Local-energy lower bounds in the triplet M = 0⁻ sector of charges −1, −1, +3/2 with masses 1, 1, 8 in a plane

Particles 1, 2 and 3 have charges −1, −1, +3/2 and masses 1, 1, 8, and move in a continuous plane, with 1/r potentials. The first two are identical, with spin ½. With ħ = 1,
H = p₁²/2 + p₂²/2 + p₃²/16 − 1.5/r₁ − 1.5/r₂ + 1/r₁₂,
where r₁ and r₂ are measured from particle 3 and p₃ = −p₁ − p₂.
The triplet M = 0⁻ sector has angular momentum 0, odd parity under reflection and antisymmetry in the positions of 1 and 2. It has no s orbitals, so its continuum starts at E∞ = −4/9, the 2p energy of the pair (1, 3), whose reduced mass is 8/9. Bound the bottom E₁ of its spectrum from below without knowing any higher level, with gaps relative to the binding energy B = E∞ − E₁.

Bounds and the final range are rounded outwards (lower ends down, upper ends up). Gaps come from the printed numbers.

Barta's inequality. Every function of the sector is A times a function of r₁, r₂, r₁₂, with A = x₁y₂ − y₁x₂. Take φ = N exp(−S) with N = A, which needn't be normalizable. Writing ψ = φf gives ⟨H⟩ = ∫ |φ|² Σᵢ|∇ᵢf|²/(2mᵢ) + ⟨Hφ/φ⟩, so E₁ is at least the infimum of the local energy Hφ/φ = V + Σᵢ(ΔᵢS − |∇ᵢS|² + 2∇ᵢS·∇ᵢN/N)/(2mᵢ), as the kinetic energy annihilates N. The poles of the potential V cancel if S's slope in each distance is exactly that pair's reduced mass times its attraction, divided by ½ (in a plane) plus the order of N's zero where that pair meets, here (8/9) × 1.5/1.5 and −0.5 × 1/1.5. That gives S₀ = (8/9)r₁ + (8/9)r₂ − (1/3)r₁₂ and, with θᵢ the angle at particle i,
Hφ/φ = −1 + (8/27) cos θ₁ + (8/27) cos θ₂ − (8/81) cos θ₃.
This is least on a straight line, since a stationary triangle would need all three cosines' coefficients to share a strict sign. With particle 1, 2 or 3 in the middle it is −89/81, −89/81 or −25/81, so E₁ ≥ −89/81. Dropping the repulsion and p₃² gives −1, which is better. From above, 154 Hylleraas terms give E₁ ≤ −0.564227, which sets the scale B ≈ 0.1198.

Cubic corrections. Take S = S₀ + P/(ℓ² + r₁² + r₂²) with ℓ = 4, where the cubic P leaves those slopes unchanged wherever two particles meet. Hφ/φ is concave in P, so the best P solves a convex problem. Its terms were dropped one at a time, always the one least missed on a sample of triangles. The table admits them in the reverse order, and gives the best bound so far:
term added | E₁ ≥ | gap/B
(r₁ + r₂)(r₁r₂ − r₁₂²) | −89/81 | 4.5
r₁₂² | −0.926 | 3.0
(r₁³ + r₂³) | −0.775 | 1.8
r₁₂³ | −0.772 | 1.7
[r₁r₂(r₁ + r₂ − r₁₂) + r₁₂(r₁² + r₂²)/2] | −0.699 | 1.1
(r₁² + r₂²) | −0.674 | 0.92
With all the terms, ℓ = 0.7 gives −0.725, ℓ = 2 gives −0.693, ℓ = 8 gives −0.707 and ℓ = 20 gives −0.837.

Certificates. Clearing denominators turns Hφ/φ − E into a polynomial of degree 11, and its Bernstein coefficients are checked to be nonnegative on boxes of size and shape that cover all triangles, however large. With P's coefficients rounded, which can cost a little,
P = 0.8r₁₂² − 0.16(r₁ + r₂)(r₁r₂ − r₁₂²) proves E₁ ≥ −0.93;
P = 0.9r₁₂² − 0.24(r₁³ + r₂³) − 0.08(r₁ + r₂)(r₁r₂ − r₁₂²) proves E₁ ≥ −0.776;
P = 0.77(r₁² + r₂²) + 0.56r₁₂² − 0.47(r₁³ + r₂³) − 0.17r₁₂³ − 0.29(r₁ + r₂)(r₁r₂ − r₁₂²) + 0.33[r₁r₂(r₁ + r₂ − r₁₂) + r₁₂(r₁² + r₂²)/2] proves E₁ ≥ −0.679. On a few triangles, the local energy of S₀ compares as follows with that for the last P, whose three parts use the unrounded slopes:
r₁, r₂, r₁₂ | Hφ/φ for S₀ | S's three slopes | V | terms linear in S | quadratic term | Hφ/φ
1, 2, 3 | −0.31 | 0.948, 0.870, −0.135 | −1.917 | 2.173 | −0.600 | −0.344
1, 5, 6 | −0.31 | 0.958, 0.545, −0.0505 | −1.633 | 1.761 | −0.545 | −0.417
2, 3, 4 | −0.51 | 0.865, 0.719, −0.0545 | −1.00 | 0.99 | −0.63 | −0.64
2, 10, 10 | −0.69 | 0.948, 0.380, 0.00300 | −0.80 | 0.85 | −0.59 | −0.54
3, 4, 5 | −0.59 | 0.781, 0.623, −0.00858 | −0.68 | 0.59 | −0.55 | −0.64
6, 8, 10 | −0.59 | 0.725, 0.498, 0.0293 | −0.34 | 0.25 | −0.46 | −0.55

What holds the cubic bound down at ℓ = 4. The dual optimum (uncertified) is a distribution over the triangles where Hφ/φ is least, here with r₁ ≤ r₂. Each row merges nearby triangles and shows the heaviest:
weight | r₁, r₂, r₁₂
62% | 3.01, 3.01, 5.00
16% | 1.18, 1.38, 0.20 (flat)
12% | infinitely large, as ≈ 0 : 1.00 : 1.00 (flat)
6% | ≈ 0, 2.66, 2.66 (flat)
4% | infinitely large, as 1.00 : 1.00 : ≈ 0 (flat)
< 1% | all others

Higher degrees. Take S = S₀ + P/(ℓ² + r₁² + r₂²)ⁿ, with P of degree 2n + 1 and ℓ from a coarse scan:
n | coefficients | ℓ | E₁ ≥ | gap/B | seconds
1 | 6 | 4 | −0.674 | 0.92 | 0.4
2 | 23 | 3 | −0.5832 | 0.16 | 1
3 | 55 | 3 | −0.56746 | 0.027 | 6
4 | 106 | 3 | −0.56481 | 0.0049 | 30
So −0.56481 ≤ E₁ ≤ −0.564227. The binding energy lies between 0.119782 and 0.120366.